30 strictly correlated electrons in a power-law cloud with a dome-shaped core

In continuous three-dimensional space, 30 electrons have a density ρ that is the sum of a part ∝ (1 − r²/4)³ for r < 2, holding 1, and a part ∝ (1 + r²/100)⁻⁴, holding 29. Pairs at distance d repel with w = 1/d. V is the least mean repulsion of any plan, a joint distribution of the 30 positions with density ρ.

Bounds on V are rounded outwards (lower ones down, upper ones up), and percentages come from the printed numbers unless stated otherwise.

A first bound uses only ∫r²ρ = 1·(12/11) + 29·100 = 31912/11. As Σ_{i<j} d² = 30Σ|r_i|² − |Σr_i|², the mean d² of the 435 pairs is at most (2/29)·(31912/11) ≈ 200, and since w is falling and convex in d², V is at least 435 times w at that d²: V ≥ 30.7.

Upper bounds. The mean number N(r) within r is 1, 2, … at r = 1.29, 2.25, 2.91, 3.41, 3.83, 4.21, 4.57, 4.91, 5.24, 5.56, 5.88, 6.20, 6.53, 6.86, 7.20, 7.56, 7.93, 8.32, 8.73, 9.17, 9.66, 10.2, 10.8, 11.5, 12.3, 13.3, 14.6, 16.5, 19.9. Cut ρ into 3000 thin shells of equal weight, deal them into 100 equally likely configurations, optimize each one's angles and rotate it at random. Placing electrons at N(r) = t, 1 + t, 2 + t, … for 0 < t < 1 gives V ≤ 45.090, the zigzag t, 2 − t, 2 + t, 4 − t, 4 + t, … gives 45.047, and annealing the deal gives 45.034 (26 s).

Lower bounds. Suppose w ≥ g = u(r) + u(r′) + Σ_{l≤L} K_l(r, r′) P_l(cos θ) at all radii and mutual angles θ, where each kernel K_l is positive semidefinite. Summed over all pairs and self-pairs, its term is a sum of squared multipole moments, which average at least those of ρ (zero for l > 0). So V ≥ 29∫ρu + ½∬ρρK₀ − ½Σ∫ρK_l(r, r). A semidefinite program finds g in 22 radial splines, and interval arithmetic checks it everywhere, lowering it slightly where needed. Gaps to the best plan are relative to its repulsion:
L | unknowns | V ≥ | gap | time | g at r = r′ = 7.2
0 | 253 | 32.317 | 28% | 5 s | 0.0694
1 | 506 | 41.721 | 7.4% | 12 s | 0.0981 + 0.0453 cos θ
2 | 759 | 43.722 | 2.9% | 20 s | 0.1072 + 0.0589 cos θ + 0.0211 P₂
3 | 1012 | 44.651 | 0.85% | 23 s | 0.1137 + 0.0707 cos θ + 0.0354 P₂ + 0.0137 P₃
4 | 1265 | 44.903 | 0.29% | 31 s | 0.1169 + 0.0774 cos θ + 0.0443 P₂ + 0.0212 P₃ + 0.0068 P₄
6 | 1771 | 44.986 | 0.11% | 55 s | 0.1194 + 0.0828 cos θ + 0.0516 P₂ + 0.0284 P₃ + 0.0127 P₄ + 0.0043 P₅ + 0.0006 P₆
8 | 2277 | no gain | 0.11% | 85 s | 0.1192 + 0.0826 cos θ + 0.0513 P₂ + 0.0280 P₃ + 0.0122 P₄ + 0.0039 P₅ + 0.0002 P₆ + 0.0001 P₇
Terms of g under 0.00005 in size are left out.

So 44.986 ≤ V ≤ 45.034. What follows is uncertified. In the best plan, multipole fluctuations account for 2% of the unrounded gap (l = 1), 2% (l = 2), 3% (l = 3), 4% (l = 4), 3% (l = 5) and 2% (l = 6). The rest is any other l, w − g on the plan's pairs, and discretization.

The bound's derivative approximates the Kantorovich potential v = δV/δρ; a trap −v would balance the repulsion. The last three columns are averages over the best plan, for an electron at r and for the count within r:
r | N(r) | ρ | v − v(29) | r² × outward force | distance to nearest neighbour | count's variance
0.64 | 0.20 | 0.16 | 4.01 | 0.07 | 2.6 | 0.2
0.99 | 0.60 | 0.11 | 3.95 | 0.21 | 2.5 | 0.2
3.3 | 3.77 | 0.016 | 3.28 | 3.31 | 3.5 | 0.3
4.6 | 7.09 | 0.011 | 2.89 | 6.25 | 4.1 | 1.3
5.6 | 10.13 | 0.0079 | 2.60 | 8.81 | 4.6 | 1.2
6.7 | 13.52 | 0.0053 | 2.30 | 11.68 | 5.1 | 0.9
7.8 | 16.66 | 0.0035 | 2.03 | 14.41 | 5.5 | 0.4
9.1 | 19.84 | 0.0021 | 1.74 | 17.19 | 6.2 | 1.2
11 | 23.32 | 0.00099 | 1.39 | 20.26 | 7.4 | 0.9
14 | 26.59 | 0.00031 | 0.959 | 23.41 | 9.4 | 0.4
23 | 29.44 | 1.5×10⁻⁵ | 0.249 | 27.17 | 16 | 0.2
29 | 29.79 | 3.0×10⁻⁶ | 0 | 27.96 | 21 | 0.2

How closely the rounded series for g follow w at r = r′ = 7.2:
θ | w | L = 1 | L = 2 | L = 4 | L = 6
15° | 0.5320 | 0.1419 | 0.1831 | 0.2532 | 0.2799
30° | 0.2683 | 0.1373 | 0.1714 | 0.2187 | 0.2317
45° | 0.1815 | 0.1301 | 0.1541 | 0.1762 | 0.1790
60° | 0.1389 | 0.1208 | 0.1340 | 0.1388 | 0.1388
75° | 0.1141 | 0.1098 | 0.1140 | 0.1129 | 0.1137
90° | 0.0982 | 0.0981 | 0.0967 | 0.0973 | 0.0982
105° | 0.0875 | 0.0864 | 0.0835 | 0.0875 | 0.0875
120° | 0.0802 | 0.0755 | 0.0751 | 0.0800 | 0.0801
150° | 0.0719 | 0.0589 | 0.0694 | 0.0708 | 0.0718
180° | 0.0694 | 0.0528 | 0.0694 | 0.0694 | 0.0688

Each program's dual is a relaxed pair distribution. In any plan 30 + 2⟨Σ_{i<j} P_l(cos θ)⟩ is a mean square, but these distributions need to keep it nonnegative only for l ≤ L:
l | L = 1 | L = 2 | L = 4 | L = 6 | plan
1 | 0.4 | 0.1 | 0.3 | 0.3 | 0.2
2 | −391 | 2.2 | 1.2 | 1.1 | 1.2
3 | 70 | −400 | 4 | 4 | 4
4 | 337 | 300 | 9 | 6 | 9
5 | −19 | 14 | −180 | 21 | 10
6 | −211 | 289 | 205 | 13 | 8